Which orbitals need the T2′ condition

Example 1: nitrosyl fluoride, in 6-31G

Nitrosyl fluoride (FNO, SMILES O=NF). Its nuclei are fixed at these points, in Å:
O −0.271 −1.06 0
N 0.503 −0.224 0
F −0.15 1.117 0
We keep 18 electrons in 24 localized RHF/6-31G orbitals, and freeze 6 core electrons. Filled in Hartree–Fock: 1 = sp(O), 2 = p(O), 3 = σ(O–N), 4 = πz(O–N), 5 = sp(N), 6 = σ(N–F), 7 = s(F), 8 = p(F), 9 = pz(F). Empty: 10 = σ*(O–N), 11 = πz*(O–N), 12 = σ*(N–F). Outer (empty, and beyond the valence shells): 13–16 = s, px, py, pz on O; 17–20 = s, px, py, pz on N; 21–24 = s, px, py, pz on F.

H is the Hamiltonian in these orbitals, defined by its integrals rounded to doubles, and E₀ is its lowest singlet energy, in this finite basis and not the continuum. Energies are in millihartree, measured from the Hartree–Fock energy, rounded to −228.50999 hartree. Hartree–Fock means the solution that our iterations reach, which need not be the lowest. Bounds are proved, rounding errors included, and other numbers are only computed. The bounds are rounded outwards, and the windows between them come from the printed numbers, as do percentages. A solve can stop short of its optimum, usually by under 0.1 millihartree, so two solves of the same program can differ slightly.

A lower bound L comes from a semidefinite program that writes H − L as a sum of squares, plus terms that vanish at this electron number and spin. The P, Q and G conditions supply the squares O†O in which O is a sum of terms a_p a_q (P), of terms a†_p a†_q (Q), or of terms a†_p a_q and a constant (G). The T2′ condition supplies (C + u)†(C + u) + (C + v)(C + v)†, whose three-body parts cancel. Here C is a sum of cubic terms a†_p a_q a_r, and u and v are sums of single annihilators. We use the doublet part of T2′, in which C has spin ½ and is a sum of terms E_pq a_r, where E_pq = a†_p↑ a_q↑ + a†_p↓ a_q↓. The dual program minimizes the energy over one- and two-electron density matrices that give the vanishing terms a zero mean and no allowed square a negative one. No real state need have these relaxed density matrices. A square's mean is a quadratic form in its coefficients, so each condition says that this form's matrix has no negative eigenvalue. To write it, we normal-order the terms with respect to Hartree–Fock, and count distinct products of spin-orbital operators as orthonormal.

An upper bound comes from a trial state, for which we try two or more choices of orbitals and starting point, suggested by a rough solve with T2′, and keep the most promising. Apart from the bound, we compute the state's second-order perturbation correction, from a random sample of its terms if there are too many to sum.

A selected-CI trial state of about 1 million determinants in localized orbitals gives E₀ ≤ −397.2, and second-order perturbation theory would lower its energy by 3.4. P, Q and G give E₀ ≥ −493.3, so the window between the bounds is 96.1 wide.

The whole T2′ matrix has rows for 24³ = 13824 index triples pqr. It gives E₀ ≥ −404.5, a window of 7.3. To see which orbitals it needs, we now allow only the triples with at least two indices in a set A, and let u and v range over all orbitals. Each round tries adding each group of orbitals to A, and also loosening the rule so that a triple needs one index fewer in A, and keeps the change that gains most per new triple. We stop once we have 94% of the whole matrix's gain or 70% of its triples, or when only one group is left. A group's change in occupation is the sum of |occupation − Hartree–Fock occupation| over its orbitals.
group | orbitals | change in occupation in the trial state | in the relaxed density matrices of P, Q and G
filled(O) | 1, 2 | 0.068 | 0.114
σ(O–N) | 3, 10 | 0.054 | 0.068
πz(O–N) | 4, 11 | 0.189 | 0.270
sp(N) | 5 | 0.036 | 0.072
σ(N–F) | 6, 12 | 0.163 | 0.219
filled(F) | 7–9 | 0.067 | 0.112
outer(O) | 13–16 | 0.031 | 0.049
outer(N) | 17–20 | 0.024 | 0.044
outer(F) | 21–24 | 0.044 | 0.057

Before trying a change, we find the lowest and the fifth-lowest eigenvalue of the enlarged T2′ matrix at the present relaxed density matrices, in thousandths. A negative eigenvalue is a violation, and any above −0.05 is shown as 0. We also find the excess pair energy: how much lower the relaxed density matrices put the mean of H's double excitations ij → ab, from occupied to empty orbitals, than the trial state does. It counts the excitations whose four indices would contain an allowed triple for the first time. We leave it out where it is negligible for every change, and altogether if the relaxed one-electron density matrix, with either none or all of the triples, is far from the trial state's.

Round 1, with A empty.
change | new triples | lowest eigenvalue | fifth | excess pair energy
filled(O) | 272 | −2.5 | 0 | 13.1
σ(O–N) | 272 | −1.4 | −0.2 | 13.2
πz(O–N) | 272 | −3.1 | −1.1 | 16.8
sp(N) | 70 | 0 | 0 | 7.7
σ(N–F) | 272 | 0 | 0 | 16.5
filled(F) | 594 | −1.3 | −0.1 | 16.3
outer(O) | 1024 | −1.3 | −0.2 | 13.0
outer(N) | 1024 | −0.1 | 0 | 7.6
outer(F) | 1024 | −2.2 | −1.0 | 17.1
Gains (here and below, from the unrounded bounds), largest first: outer(F) 1.5, filled(F) 0.85, πz(O–N) 0.24, outer(O) 0.22, σ(O–N) 0.12, filled(O) 0.05, sp(N) 0.00, σ(N–F) 0.00, outer(N) 0.00.
We add outer(F), which allows 4³ + 3·4²·20 = 1024 triples and gives E₀ ≥ −491.8, a window of 94.6.

Round 2, with A = {21–24}.
change | new triples | lowest eigenvalue | fifth | excess pair energy
filled(O) | 1136 | −2.9 | −0.6 | 14.1
σ(O–N) | 1136 | −2.3 | −1.8 | 14.2
πz(O–N) | 1136 | −5.2 | −2.3 | 18.1
sp(N) | 526 | −0.7 | −0.3 | 9.6
σ(N–F) | 1136 | −4.0 | −2.1 | 17.6
filled(F) | 1818 | −3.8 | −2.7 | 4.8
outer(O) | 2560 | −1.9 | −0.8 | 13.4
outer(N) | 2560 | −1.6 | −0.8 | 9.3
looser rule | 4800 | −6.4 | −3.9 | 5.6
Gains, largest first: looser rule 11.3, filled(F) 6.9, σ(N–F) 5.0, πz(O–N) 1.6, outer(N) 1.5, σ(O–N) 0.85, outer(O) 0.76, filled(O) 0.63, sp(N) 0.34.
We add σ(N–F), which allows 6³ + 3·6²·18 = 2160 triples and gives E₀ ≥ −486.8, a window of 89.6.

Round 3, with A = {6, 12, 21–24}.
change | new triples | lowest eigenvalue | fifth | excess pair energy
filled(O) | 1424 | −8.6 | −5.8 | 20.6
σ(O–N) | 1424 | −6.6 | −4.2 | 16.5
πz(O–N) | 1424 | −12.8 | −8.9 | 18.4
sp(N) | 682 | −7.9 | −3.2 | 9.2
filled(F) | 2214 | −6.8 | −3.7 | 5.3
outer(O) | 3040 | −3.7 | −2.0 | 14.3
outer(N) | 3040 | −5.3 | −2.6 | 11.2
looser rule | 5832 | −21.4 | −11.8 | 17.8
Gains, largest first: looser rule 27.0, filled(F) 13.3, πz(O–N) 8.5, outer(N) 5.3, σ(O–N) 4.8, filled(O) 4.6, sp(N) 3.1, outer(O) 2.8.
We add filled(F), which allows 9³ + 3·9²·15 = 4374 triples and gives E₀ ≥ −473.5, a window of 76.3.

Round 4, with A = {6–9, 12, 21–24}.
change | new triples | lowest eigenvalue | fifth | excess pair energy
filled(O) | 1676 | −9.3 | −6.3 | 19.8
σ(O–N) | 1676 | −6.8 | −4.4 | 16.4
πz(O–N) | 1676 | −12.8 | −8.8 | 17.5
sp(N) | 826 | −7.2 | −3.1 | 9.6
outer(O) | 3400 | −5.1 | −2.6 | 14.4
outer(N) | 3400 | −5.4 | −2.9 | 10.0
looser rule | 6075 | −19.0 | −10.7 | 15.7
Gains, largest first: looser rule 21.6, πz(O–N) 10.9, filled(O) 7.9, σ(O–N) 7.4, outer(N) 7.1, sp(N) 5.3, outer(O) 4.7.
We add πz(O–N), which allows 11³ + 3·11²·13 = 6050 triples and gives E₀ ≥ −462.6, a window of 65.4.

Round 5, with A = {4, 6–9, 11, 12, 21–24}.
change | new triples | lowest eigenvalue | fifth | excess pair energy
filled(O) | 1724 | −7.8 | −5.7 | 17.9
σ(O–N) | 1724 | −9.0 | −5.2 | 17.9
sp(N) | 862 | −6.8 | −4.5 | 9.1
outer(O) | 3400 | −7.8 | −4.2 | 15.0
outer(N) | 3400 | −8.2 | −3.7 | 10.4
looser rule | 5577 | −14.6 | −10.6 | 18.1
Gains, largest first: looser rule 30.9, σ(O–N) 14.5, filled(O) 12.5, outer(O) 12.5, outer(N) 12.2, sp(N) 9.2.
We add sp(N), which allows 12³ + 3·12²·12 = 6912 triples and gives E₀ ≥ −453.4, a window of 56.2.

Round 6, with A = {4–9, 11, 12, 21–24}.
change | new triples | lowest eigenvalue | fifth | excess pair energy
filled(O) | 1712 | −8.4 | −4.9 | 17.9
σ(O–N) | 1712 | −7.3 | −5.0 | 16.0
outer(O) | 3328 | −7.7 | −4.3 | 14.3
outer(N) | 3328 | −5.8 | −3.1 | 5.9
looser rule | 5184 | −10.7 | −9.3 | 14.7
Gains, largest first: looser rule 29.6, σ(O–N) 17.6, filled(O) 14.8, outer(O) 13.5, outer(N) 11.4.
We add σ(O–N), which allows 14³ + 3·14²·10 = 8624 triples and gives E₀ ≥ −435.7, a window of 38.5.

Round 7, with A = {3–12, 21–24}.
change | new triples | lowest eigenvalue | fifth | excess pair energy
filled(O) | 1616 | −6.9 | −4.5 | 14.1
outer(O) | 3040 | −7.3 | −3.9 | 11.6
outer(N) | 3040 | −4.5 | −2.3 | 2.9
looser rule | 4200 | −7.6 | −6.0 | 8.7
Gains, largest first: looser rule 23.7, filled(O) 21.3, outer(O) 17.2, outer(N) 10.9.
We add filled(O), which allows 16³ + 3·16²·8 = 10240 triples and gives E₀ ≥ −414.4, a window of 17.2.

So 74% of the triples gain 78.9 of the possible 88.8, or 89%.

Example 2: the nitrite ion, in 6-31G

The definitions and methods carry over from above, with every symbol now referring to this example.

The nitrite ion (NO₂⁻, SMILES O=N[O-], with its heavy atoms numbered from the left). Its nuclei are fixed at these points, in Å:
O1 0 −1.086 0.201
N 0 0 −0.46
O3 0 1.086 0.201
We keep 18 electrons in 24 localized RHF/6-31G orbitals, and freeze 6 core electrons. Filled in Hartree–Fock: 1 = s(O1), 2 = p(O1), 3 = σ(O1–N), 4 = πx(O1–N), 5 = sp(N), 6 = σ(N–O3), 7 = πx(N–O3), 8 = s(O3), 9 = p(O3). Empty: 10 = σ*(O1–N), 11 = πx*(O1–N–O3), 12 = σ*(N–O3). Outer (empty, and beyond the valence shells): 13–16 = s, px, py, pz on O1; 17–20 = s, px, py, pz on N; 21–24 = s, px, py, pz on O3.

Energies are in millihartree, measured from the Hartree–Fock energy, rounded to −203.96571 hartree.

A selected-CI trial state of about 1 million determinants in localized orbitals gives E₀ ≤ −385.0, and second-order perturbation theory would lower its energy by 4.2. P, Q and G give E₀ ≥ −489.6, so the window between the bounds is 104.6 wide.

The whole T2′ matrix has rows for 24³ = 13824 index triples pqr. It gives E₀ ≥ −393.6, a window of 8.6. To see which orbitals it needs, we now allow only the triples with at least two indices in a set A, and let u and v range over all orbitals. Each round tries adding each group of orbitals to A, and keeps the change that gains most. Where two tries are the same up to symmetry, we may solve just one.
group | orbitals | change in occupation in the trial state | in the relaxed density matrices of P, Q and G
s(O1) | 1 | 0.017 | 0.025
p(O1) | 2 | 0.026 | 0.056
σ(O1–N) | 3, 10 | 0.082 | 0.104
πx(O1–N) | 4 | 0.073 | 0.097
sp(N) | 5 | 0.032 | 0.069
σ(N–O3) | 6, 12 | 0.082 | 0.104
πx(N–O3) | 7 | 0.073 | 0.097
s(O3) | 8 | 0.017 | 0.025
p(O3) | 9 | 0.026 | 0.056
πx(O1–N–O3) | 11 | 0.126 | 0.210
outer(O1) | 13–16 | 0.042 | 0.061
outer(N) | 17–20 | 0.030 | 0.054
outer(O3) | 21–24 | 0.042 | 0.061

We start with πx(O1–N–O3), where the trial state changes the occupations most. That allows 1³ + 3·1²·23 = 70 triples and gives E₀ ≥ −489.6, a window of 104.6.

Round 1, with A = {11}.
change | new triples | lowest eigenvalue | fifth | excess pair energy
s(O1) | 202 | 0 | 0 | 5.8
p(O1) | 202 | 0 | 0 | 5.3
σ(O1–N) | 524 | −3.2 | −2.3 | 20.8
πx(O1–N) | 202 | −1.8 | −0.2 | 9.2
sp(N) | 202 | −0.1 | 0 | 8.8
σ(N–O3) | 524 | −3.2 | −2.3 | 20.8
πx(N–O3) | 202 | −1.8 | −0.2 | 9.2
s(O3) | 202 | 0 | 0 | 5.8
p(O3) | 202 | 0 | 0 | 5.3
outer(O1) | 1480 | −4.0 | −1.5 | 15.6
outer(N) | 1480 | −3.5 | −0.7 | 11.8
outer(O3) | 1480 | −4.0 | −1.5 | 15.6
Gains (here and below, from the unrounded bounds), largest first: outer(O1) 1.6, outer(O3) 1.6, σ(O1–N) 0.54, σ(N–O3) 0.54, outer(N) 0.48, πx(O1–N) 0.01, πx(N–O3) 0.01, s(O1) 0.00, p(O1) 0.00, sp(N) 0.00, s(O3) 0.00, p(O3) 0.00.
We add outer(O1), which allows 5³ + 3·5²·19 = 1550 triples and gives E₀ ≥ −488.0, a window of 103.0.

Round 2, with A = {11, 13–16}.
change | new triples | lowest eigenvalue | fifth | excess pair energy
s(O1) | 610 | −3.7 | −2.4 | 4.9
p(O1) | 610 | −3.0 | −1.4 | 7.1
σ(O1–N) | 1292 | −7.7 | −4.0 | 23.3
πx(O1–N) | 610 | −5.5 | −3.7 | 10.0
sp(N) | 610 | −2.7 | −0.6 | 9.3
σ(N–O3) | 1292 | −5.8 | −3.8 | 21.8
πx(N–O3) | 610 | −3.9 | −1.3 | 9.3
s(O3) | 610 | −1.0 | −0.2 | 6.0
p(O3) | 610 | −1.2 | −0.6 | 6.0
outer(N) | 2824 | −6.8 | −1.5 | 14.4
outer(O3) | 2824 | −4.9 | −2.0 | 16.2
Gains, largest first: σ(O1–N) 8.9, πx(O1–N) 3.5, outer(N) 3.3, s(O1) 3.0, outer(O3) 2.6, σ(N–O3) 2.4, p(O1) 1.9, πx(N–O3) 0.71, sp(N) 0.67, p(O3) 0.30, s(O3) 0.09.
We add σ(O1–N), which allows 7³ + 3·7²·17 = 2842 triples and gives E₀ ≥ −479.1, a window of 94.1.

Round 3, with A = {3, 10, 11, 13–16}.
change | new triples | lowest eigenvalue | fifth | excess pair energy
s(O1) | 742 | −3.7 | −2.4 | 2.8
p(O1) | 742 | −3.9 | −2.6 | 5.4
πx(O1–N) | 742 | −5.0 | −3.2 | 5.9
sp(N) | 742 | −6.5 | −3.5 | 9.9
σ(N–O3) | 1532 | −11.5 | −6.7 | 24.2
πx(N–O3) | 742 | −6.6 | −3.5 | 7.3
s(O3) | 742 | −2.5 | −1.6 | 6.8
p(O3) | 742 | −4.7 | −2.6 | 5.3
outer(N) | 3208 | −10.2 | −4.5 | 17.0
outer(O3) | 3208 | −7.0 | −3.7 | 17.3
Gains, largest first: σ(N–O3) 11.8, outer(N) 11.7, outer(O3) 6.2, πx(O1–N) 5.9, sp(N) 5.5, p(O1) 5.1, s(O1) 4.3, πx(N–O3) 4.1, p(O3) 2.8, s(O3) 1.2.
We add σ(N–O3), which allows 9³ + 3·9²·15 = 4374 triples and gives E₀ ≥ −467.2, a window of 82.2.

Round 4, with A = {3, 6, 10–16}.
change | new triples | lowest eigenvalue | fifth | excess pair energy
s(O1) | 826 | −3.7 | −2.3 | 2.1
p(O1) | 826 | −4.4 | −2.4 | 3.1
πx(O1–N) | 826 | −7.1 | −4.1 | 4.7
sp(N) | 826 | −6.3 | −4.1 | 7.1
πx(N–O3) | 826 | −6.0 | −3.6 | 6.0
s(O3) | 826 | −4.2 | −3.1 | 6.3
p(O3) | 826 | −4.6 | −2.7 | 5.4
outer(N) | 3400 | −10.5 | −5.3 | 16.2
outer(O3) | 3400 | −10.4 | −5.6 | 19.1
Gains, largest first: outer(N) 19.1, outer(O3) 17.8, sp(N) 9.6, πx(O1–N) 8.3, πx(N–O3) 6.5, p(O1) 6.3, s(O1) 5.1, p(O3) 5.0, s(O3) 4.9.
We add outer(N), which allows 13³ + 3·13²·11 = 7774 triples and gives E₀ ≥ −448.1, a window of 63.1.

Round 5, with A = {3, 6, 10–20}.
change | new triples | lowest eigenvalue | fifth | excess pair energy
s(O1) | 850 | −3.1 | −1.8 | 0.5
p(O1) | 850 | −3.6 | −2.2 | 1.1
πx(O1–N) | 850 | −6.2 | −3.4 | 1.3
sp(N) | 850 | −5.4 | −2.8 | 1.8
πx(N–O3) | 850 | −5.6 | −3.2 | 3.6
s(O3) | 850 | −4.4 | −2.8 | 5.6
p(O3) | 850 | −4.4 | −2.5 | 4.1
outer(O3) | 3208 | −11.1 | −5.6 | 20.8
Gains, largest first: outer(O3) 22.4, sp(N) 8.6, πx(O1–N) 8.3, πx(N–O3) 7.4, s(O3) 6.0, p(O3) 5.8, p(O1) 5.6, s(O1) 4.1.
We add outer(O3), which allows 17³ + 3·17²·7 = 10982 triples and gives E₀ ≥ −425.7, a window of 40.7.

So 79% of the triples gain 63.9 of the possible 96.0, or 67%.

Example 3: the nitronium ion with its O1–N–O3 angle at 165°, in 6-31G

The definitions and methods carry over from above, with every symbol now referring to this example.

The nitronium ion (NO₂⁺, SMILES O=[N+]=O, with its heavy atoms numbered from the left), with its O1–N–O3 angle set to 165°. Its nuclei are fixed at these points, in Å:
O1 0 −1.082 0.043
N 0 0 −0.099
O3 0 1.082 0.043
We keep 16 electrons in 24 localized RHF/6-31G orbitals, and freeze 6 core electrons. Filled in Hartree–Fock: 1 = sp(O1), 2 = σ(O1–N), 3 = π(O1–N), 4 = πx(O1–N), 5 = σ(N–O3), 6 = π(N–O3), 7 = πx(N–O3), 8 = sp(O3). Empty: 9 = σ*(O1–N), 10 = πx*(O1–N–O3), 11 = π*(O1–N–O3), 12 = σ*(N–O3). Outer (empty, and beyond the valence shells): 13–16 = s, px, py, pz on O1; 17–20 = s, px, py, pz on N; 21–24 = s, px, py, pz on O3.

Energies are in millihartree, measured from the Hartree–Fock energy, rounded to −203.50313 hartree.

A selected-CI trial state of about 1 million determinants in natural orbitals gives E₀ ≤ −412.3, and second-order perturbation theory would lower its energy by 2.4. P, Q and G give E₀ ≥ −508.1, so the window between the bounds is 95.8 wide.

The whole T2′ matrix has rows for 24³ = 13824 index triples pqr. It gives E₀ ≥ −418.4, a window of 6.1. To see which orbitals it needs, we now allow only the triples with all three indices in a set A, and let u and v range over all orbitals. Each round tries adding each group of orbitals to A, and keeps the change that gains most. Where two tries are the same up to symmetry, we may solve just one.
group | orbitals | change in occupation in the trial state | in the relaxed density matrices of P, Q and G
sp(O1) | 1 | 0.019 | 0.027
σ(O1–N) | 2, 9 | 0.051 | 0.065
π(O1–N) | 3, 4 | 0.133 | 0.177
σ(N–O3) | 5, 12 | 0.051 | 0.065
π(N–O3) | 6, 7 | 0.133 | 0.177
sp(O3) | 8 | 0.019 | 0.027
π(O1–N–O3) | 10, 11 | 0.226 | 0.272
outer(O) | 13–16, 21–24 | 0.054 | 0.082
outer(N) | 17–20 | 0.015 | 0.030

We start with π(O1–N) and π(O1–N–O3), where the trial state changes the occupations most. That allows 4³ = 64 triples and gives E₀ ≥ −508.1, a window of 95.8.

Round 1, with A = {3, 4, 10, 11}.
change | new triples | lowest eigenvalue | fifth | excess pair energy
sp(O1) | 61 | −0.3 | 0 | 5.3
σ(O1–N) | 152 | −2.5 | −0.4 | 15.7
σ(N–O3) | 152 | −0.8 | 0 | 13.8
π(N–O3) | 152 | −15.8 | −10.4 | 10.1
sp(O3) | 61 | −0.2 | 0 | 3.0
outer(O) | 1664 | −2.3 | −0.6 | 10.5
outer(N) | 448 | −0.4 | 0 | 4.0
Gains (here and below, from the unrounded bounds), largest first: π(N–O3) 1.9, outer(O) 0.15, σ(O1–N) 0.11, σ(N–O3) 0.02, outer(N) 0.02, sp(O1) 0.01, sp(O3) 0.01.
We add π(N–O3), which allows 6³ = 216 triples and gives E₀ ≥ −506.2, a window of 93.9.

Round 2, with A = {3, 4, 6, 7, 10, 11}.
change | new triples | lowest eigenvalue | fifth | excess pair energy
sp(O1) | 127 | −1.8 | −0.3 | 6.2
σ(O1–N) | 296 | −3.7 | −3.1 | 20.6
σ(N–O3) | 296 | −3.7 | −3.1 | 20.6
sp(O3) | 127 | −1.8 | −0.3 | 6.2
outer(O) | 2528 | −6.2 | −4.7 | 19.4
outer(N) | 784 | −2.4 | −1.2 | 8.1
Gains, largest first: outer(O) 2.4, σ(O1–N) 1.6, σ(N–O3) 1.6, outer(N) 0.77, sp(O1) 0.44, sp(O3) 0.44.
We add outer(O), which allows 14³ = 2744 triples and gives E₀ ≥ −503.8, a window of 91.5.

Round 3, with A = {3, 4, 6, 7, 10, 11, 13–16, 21–24}.
change | new triples | lowest eigenvalue | fifth | excess pair energy
sp(O1) | 631 | −5.1 | −2.3 | 10.5
σ(O1–N) | 1352 | −7.5 | −4.2 | 23.4
σ(N–O3) | 1352 | −7.5 | −4.2 | 23.4
sp(O3) | 631 | −5.1 | −2.3 | 10.5
outer(N) | 3088 | −3.0 | −2.7 | 7.9
Gains, largest first: σ(O1–N) 7.1, σ(N–O3) 7.1, outer(N) 2.5, sp(O1) 2.4, sp(O3) 2.4.
We add σ(O1–N), which allows 16³ = 4096 triples and gives E₀ ≥ −496.7, a window of 84.4.

Round 4, with A = {2–4, 6, 7, 9–11, 13–16, 21–24}.
change | new triples | lowest eigenvalue | fifth | excess pair energy
sp(O1) | 817 | −10.5 | −4.6 | 8.3
σ(N–O3) | 1736 | −11.9 | −7.2 | 21.5
sp(O3) | 817 | −6.9 | −3.3 | 9.2
outer(N) | 3904 | −4.6 | −3.3 | 8.5
Gains, largest first: σ(N–O3) 17.2, sp(O1) 11.9, outer(N) 9.5, sp(O3) 4.7.
We add σ(N–O3), which allows 18³ = 5832 triples and gives E₀ ≥ −479.6, a window of 67.3.

Round 5, with A = {2–7, 9–16, 21–24}.
change | new triples | lowest eigenvalue | fifth | excess pair energy
sp(O1) | 1027 | −11.0 | −4.6 | 7.0
sp(O3) | 1027 | −11.0 | −4.6 | 7.0
outer(N) | 4816 | −6.3 | −4.5 | 8.3
Gains, largest first: outer(N) 22.6, sp(O1) 16.6, sp(O3) 16.6.
We add outer(N), which allows 22³ = 10648 triples and gives E₀ ≥ −457.0, a window of 44.7.

So 77% of the triples gain 51.1 of the possible 89.7, or 57%.

Example 4: nitrous acid with its N–O3 bond stretched to 2.90 Å, in 6-31G

The definitions and methods carry over from above, with every symbol now referring to this example.

Nitrous acid (HNO₂, SMILES ON=O, with its heavy atoms numbered from the left), with its N–O3 bond stretched from 1.19 to 2.90 Å. Its nuclei are fixed at these points, in Å:
O1 0.295 −1.506 0
N 0.86 −0.301 0
O3 −0.961 1.955 0
H −0.69 −1.486 0
We keep 18 electrons in 26 localized RHF/6-31G orbitals, and freeze 6 core electrons. Filled in Hartree–Fock: 1 = sp(O1), 2 = σ(O1–N), 3 = πz(O1–N), 4 = σ(O1–H), 5 = s(N), 6 = p(N), 7 = s(O3), 8 = p(O3), 9 = pz(O3). Empty: 10 = σ*(O1–N), 11 = πz*(O1–N), 12 = σ*(O1–H), 13 = p′(O3). Outer (empty, and beyond the valence shells): 14–17 = s, px, py, pz on O1; 18–21 = s, px, py, pz on N; 22–25 = s, px, py, pz on O3; 26 = s on H.

Energies are in millihartree, measured from the Hartree–Fock energy, rounded to −204.33041 hartree.

A selected-CI trial state of about 1 million determinants in localized orbitals gives E₀ ≤ −451.6, and second-order perturbation theory would lower its energy by 3.5. P, Q and G give E₀ ≥ −560.5, so the window between the bounds is 108.9 wide.

The whole T2′ matrix has rows for 26³ = 17576 index triples pqr. It gives E₀ ≥ −466.3, a window of 14.7. To see which orbitals it needs, we now allow only the triples with at least one index in a set A, and let u and v range over all orbitals. Each round tries adding each group of orbitals to A, and keeps the change that gains most per new triple.
group | orbitals | change in occupation in the trial state | in the relaxed density matrices of P, Q and G
sp(O1) | 1 | 0.075 | 0.101
σ(O1–N) | 2, 10 | 0.087 | 0.114
πz(O1–N) | 3, 11 | 1.034 | 0.976
σ(O1–H) | 4, 12 | 0.070 | 0.101
filled(N) | 5, 6 | 0.935 | 0.943
filled(O3) | 7–9 | 1.033 | 1.190
p′(O3) | 13 | 0.974 | 1.230
outer(O) | 14–17, 22–25 | 0.074 | 0.109
outer(N) | 18–21 | 0.032 | 0.049
outer(H) | 26 | 0.002 | 0.004

Round 1, with A empty.
change | new triples | lowest eigenvalue | fifth
sp(O1) | 1951 | −9.6 | −3.8
σ(O1–N) | 3752 | −28.3 | −12.7
πz(O1–N) | 3752 | −45.0 | −15.9
σ(O1–H) | 3752 | −18.0 | −9.6
filled(N) | 3752 | −27.8 | −14.7
filled(O3) | 5409 | −15.5 | −8.7
p′(O3) | 1951 | −11.2 | −5.4
outer(O) | 11744 | −14.8 | −8.6
outer(N) | 6928 | −6.9 | −4.8
outer(H) | 1951 | −1.5 | −0.9
Gains (here and below, from the unrounded bounds), largest first: outer(O) 24.3, σ(O1–N) 18.9, πz(O1–N) 18.2, filled(O3) 17.6, filled(N) 16.7, σ(O1–H) 12.0, outer(N) 10.1, sp(O1) 4.7, p′(O3) 3.3, outer(H) 0.62.
We add σ(O1–N), which allows 26³ − 24³ = 3752 triples and gives E₀ ≥ −541.5, a window of 89.9.

Round 2, with A = {2, 10}.
change | new triples | lowest eigenvalue | fifth
sp(O1) | 1657 | −11.2 | −4.0
πz(O1–N) | 3176 | −36.9 | −15.6
σ(O1–H) | 3176 | −15.3 | −6.6
filled(N) | 3176 | −27.8 | −12.5
filled(O3) | 4563 | −13.8 | −8.1
p′(O3) | 1657 | −12.4 | −5.9
outer(O) | 9728 | −11.9 | −8.7
outer(N) | 5824 | −7.9 | −4.2
outer(H) | 1657 | −1.4 | −1.1
Gains, largest first: outer(O) 29.0, filled(N) 20.8, πz(O1–N) 20.1, filled(O3) 18.5, σ(O1–H) 14.9, outer(N) 13.3, sp(O1) 10.5, p′(O3) 4.7, outer(H) 1.9.
We add filled(N), which allows 26³ − 22³ = 6928 triples and gives E₀ ≥ −520.7, a window of 69.1.

Round 3, with A = {2, 5, 6, 10}.
change | new triples | lowest eigenvalue | fifth
sp(O1) | 1387 | −6.9 | −2.7
πz(O1–N) | 2648 | −22.4 | −7.6
σ(O1–H) | 2648 | −12.5 | −5.1
filled(O3) | 3789 | −13.2 | −7.7
p′(O3) | 1387 | −12.1 | −3.7
outer(O) | 7904 | −11.9 | −8.9
outer(N) | 4816 | −3.4 | −1.8
outer(H) | 1387 | −1.4 | −0.8
Gains, largest first: outer(O) 28.4, filled(O3) 18.5, πz(O1–N) 16.4, σ(O1–H) 12.4, sp(O1) 8.1, outer(N) 6.2, p′(O3) 5.9, outer(H) 1.7.
We add πz(O1–N), which allows 26³ − 20³ = 9576 triples and gives E₀ ≥ −504.4, a window of 52.8.

Round 4, with A = {2, 3, 5, 6, 10, 11}.
change | new triples | lowest eigenvalue | fifth
sp(O1) | 1141 | −4.4 | −1.6
σ(O1–H) | 2168 | −9.1 | −3.4
filled(O3) | 3087 | −13.4 | −6.8
p′(O3) | 1141 | −9.1 | −2.7
outer(O) | 6272 | −12.5 | −9.4
outer(N) | 3904 | −1.6 | −0.9
outer(H) | 1141 | −1.1 | −0.6
Gains, largest first: outer(O) 26.3, filled(O3) 17.5, σ(O1–H) 9.7, sp(O1) 6.9, p′(O3) 5.4, outer(N) 2.2, outer(H) 1.5.
We add sp(O1), which allows 26³ − 19³ = 10717 triples and gives E₀ ≥ −497.5, a window of 45.9.

Round 5, with A = {1–3, 5, 6, 10, 11}.
change | new triples | lowest eigenvalue | fifth
σ(O1–H) | 1946 | −7.2 | −2.2
filled(O3) | 2763 | −13.2 | −6.7
p′(O3) | 1027 | −8.9 | −2.7
outer(O) | 5528 | −12.4 | −9.3
outer(N) | 3484 | −1.4 | −0.6
outer(H) | 1027 | −1.0 | −0.5
Gains, largest first: outer(O) 21.8, filled(O3) 17.5, σ(O1–H) 7.1, p′(O3) 5.5, outer(N) 1.4, outer(H) 1.3.
We add filled(O3), which allows 26³ − 16³ = 13480 triples and gives E₀ ≥ −480.0, a window of 28.4.

So 77% of the triples gain 80.5 of the possible 94.2, or 85%.

Example 5: the nitrite ion with its O1–N and N–O3 bonds stretched to 1.65 Å, in 6-31G

The definitions and methods carry over from above, with every symbol now referring to this example.

The nitrite ion (NO₂⁻, SMILES O=N[O-], with its heavy atoms numbered from the left), with its O1–N and N–O3 bonds stretched from 1.27 to 1.65 Å. Its nuclei are fixed at these points, in Å:
O1 0 −1.409 0.261
N 0 0 −0.597
O3 0 1.409 0.261
We keep 18 electrons in 24 localized RHF/6-31G orbitals, and freeze 6 core electrons. Filled in Hartree–Fock: 1 = s(O1), 2 = p(O1), 3 = px(O1), 4 = σ(O1–N), 5 = sp(N), 6 = σ(N–O3), 7 = s(O3), 8 = p(O3), 9 = px(O3). Empty: 10 = σ*(O1–N), 11 = px(N), 12 = σ*(N–O3). Outer (empty, and beyond the valence shells): 13–16 = s, px, py, pz on O1; 17–20 = s, px, py, pz on N; 21–24 = s, px, py, pz on O3.

Energies are in millihartree, measured from the Hartree–Fock energy, rounded to −203.79956 hartree.

A selected-CI trial state of about 1 million determinants in localized orbitals gives E₀ ≤ −481.4, and second-order perturbation theory would lower its energy by 7.6. P, Q and G give E₀ ≥ −610.5, so the window between the bounds is 129.1 wide.

The whole T2′ matrix has rows for 24³ = 13824 index triples pqr. It gives E₀ ≥ −502.9, a window of 21.5. To see which orbitals it needs, we now allow only the triples with at least one index in a set A, and let u and v range over all orbitals. Each round tries adding each group of orbitals to A, and keeps the change that gains most per new triple. Where two tries are the same up to symmetry, we may solve just one.
group | orbitals | change in occupation in the trial state | in the relaxed density matrices of P, Q and G
filled(O1) | 1–3 | 0.304 | 0.438
σ(O1–N) | 4, 10 | 0.336 | 0.437
sp(N) | 5 | 0.071 | 0.127
σ(N–O3) | 6, 12 | 0.336 | 0.437
filled(O3) | 7–9 | 0.304 | 0.438
px(N) | 11 | 0.454 | 0.624
outer(O1) | 13–16 | 0.044 | 0.066
outer(N) | 17–20 | 0.032 | 0.056
outer(O3) | 21–24 | 0.044 | 0.066

Round 1, with A empty.
change | new triples | lowest eigenvalue | fifth
filled(O1) | 4563 | −21.4 | −14.1
σ(O1–N) | 3176 | −36.0 | −18.2
sp(N) | 1657 | −16.8 | −7.4
σ(N–O3) | 3176 | −36.0 | −18.2
filled(O3) | 4563 | −21.4 | −14.1
px(N) | 1657 | −25.4 | −7.5
outer(O1) | 5824 | −10.6 | −6.6
outer(N) | 5824 | −7.8 | −4.6
outer(O3) | 5824 | −10.6 | −6.6
Gains (here and below, from the unrounded bounds), largest first: filled(O1) 20.8, filled(O3) 20.8, σ(O1–N) 17.6, σ(N–O3) 17.6, outer(O1) 12.4, outer(O3) 12.4, outer(N) 9.2, sp(N) 7.0, px(N) 4.6.
We add σ(O1–N), which allows 24³ − 22³ = 3176 triples and gives E₀ ≥ −592.9, a window of 111.5.

Round 2, with A = {4, 10}.
change | new triples | lowest eigenvalue | fifth
filled(O1) | 3789 | −26.5 | −12.1
sp(N) | 1387 | −17.3 | −7.8
σ(N–O3) | 2648 | −33.1 | −14.4
filled(O3) | 3789 | −22.9 | −14.3
px(N) | 1387 | −25.1 | −10.5
outer(O1) | 4816 | −10.0 | −6.1
outer(N) | 4816 | −9.6 | −5.4
outer(O3) | 4816 | −10.6 | −7.3
Gains, largest first: filled(O1) 29.5, filled(O3) 28.4, σ(N–O3) 24.7, outer(O1) 18.5, outer(O3) 15.9, outer(N) 15.5, sp(N) 13.9, px(N) 13.8.
We add sp(N), which allows 24³ − 21³ = 4563 triples and gives E₀ ≥ −579.1, a window of 97.7.

Round 3, with A = {4, 5, 10}.
change | new triples | lowest eigenvalue | fifth
filled(O1) | 3429 | −26.2 | −10.5
σ(N–O3) | 2402 | −31.1 | −11.9
filled(O3) | 3429 | −23.0 | −13.7
px(N) | 1261 | −24.9 | −8.6
outer(O1) | 4348 | −9.4 | −5.8
outer(N) | 4348 | −5.5 | −3.6
outer(O3) | 4348 | −10.5 | −7.0
Gains, largest first: filled(O3) 29.0, filled(O1) 28.5, σ(N–O3) 23.1, outer(O1) 17.5, outer(O3) 16.6, px(N) 14.3, outer(N) 11.8.
We add px(N), which allows 24³ − 20³ = 5824 triples and gives E₀ ≥ −564.7, a window of 83.3.

Round 4, with A = {4, 5, 10, 11}.
change | new triples | lowest eigenvalue | fifth
filled(O1) | 3087 | −13.1 | −9.4
σ(N–O3) | 2168 | −26.1 | −9.4
filled(O3) | 3087 | −18.6 | −9.9
outer(O1) | 3904 | −9.3 | −5.5
outer(N) | 3904 | −4.4 | −3.5
outer(O3) | 3904 | −11.2 | −7.1
Gains, largest first: filled(O3) 27.7, filled(O1) 25.2, σ(N–O3) 22.3, outer(O1) 18.5, outer(O3) 18.4, outer(N) 9.4.
We add σ(N–O3), which allows 24³ − 18³ = 7992 triples and gives E₀ ≥ −542.5, a window of 61.1.

Round 5, with A = {4–6, 10–12}.
change | new triples | lowest eigenvalue | fifth
filled(O1) | 2457 | −10.6 | −6.4
filled(O3) | 2457 | −10.7 | −6.4
outer(O1) | 3088 | −8.3 | −4.6
outer(N) | 3088 | −3.1 | −2.1
outer(O3) | 3088 | −8.4 | −4.6
Gains, largest first: filled(O1) 21.1, filled(O3) 21.1, outer(O1) 17.0, outer(O3) 17.0, outer(N) 5.3.
We add filled(O1), which allows 24³ − 15³ = 10449 triples and gives E₀ ≥ −521.3, a window of 39.9.

So 76% of the triples gain 89.2 of the possible 107.6, or 83%.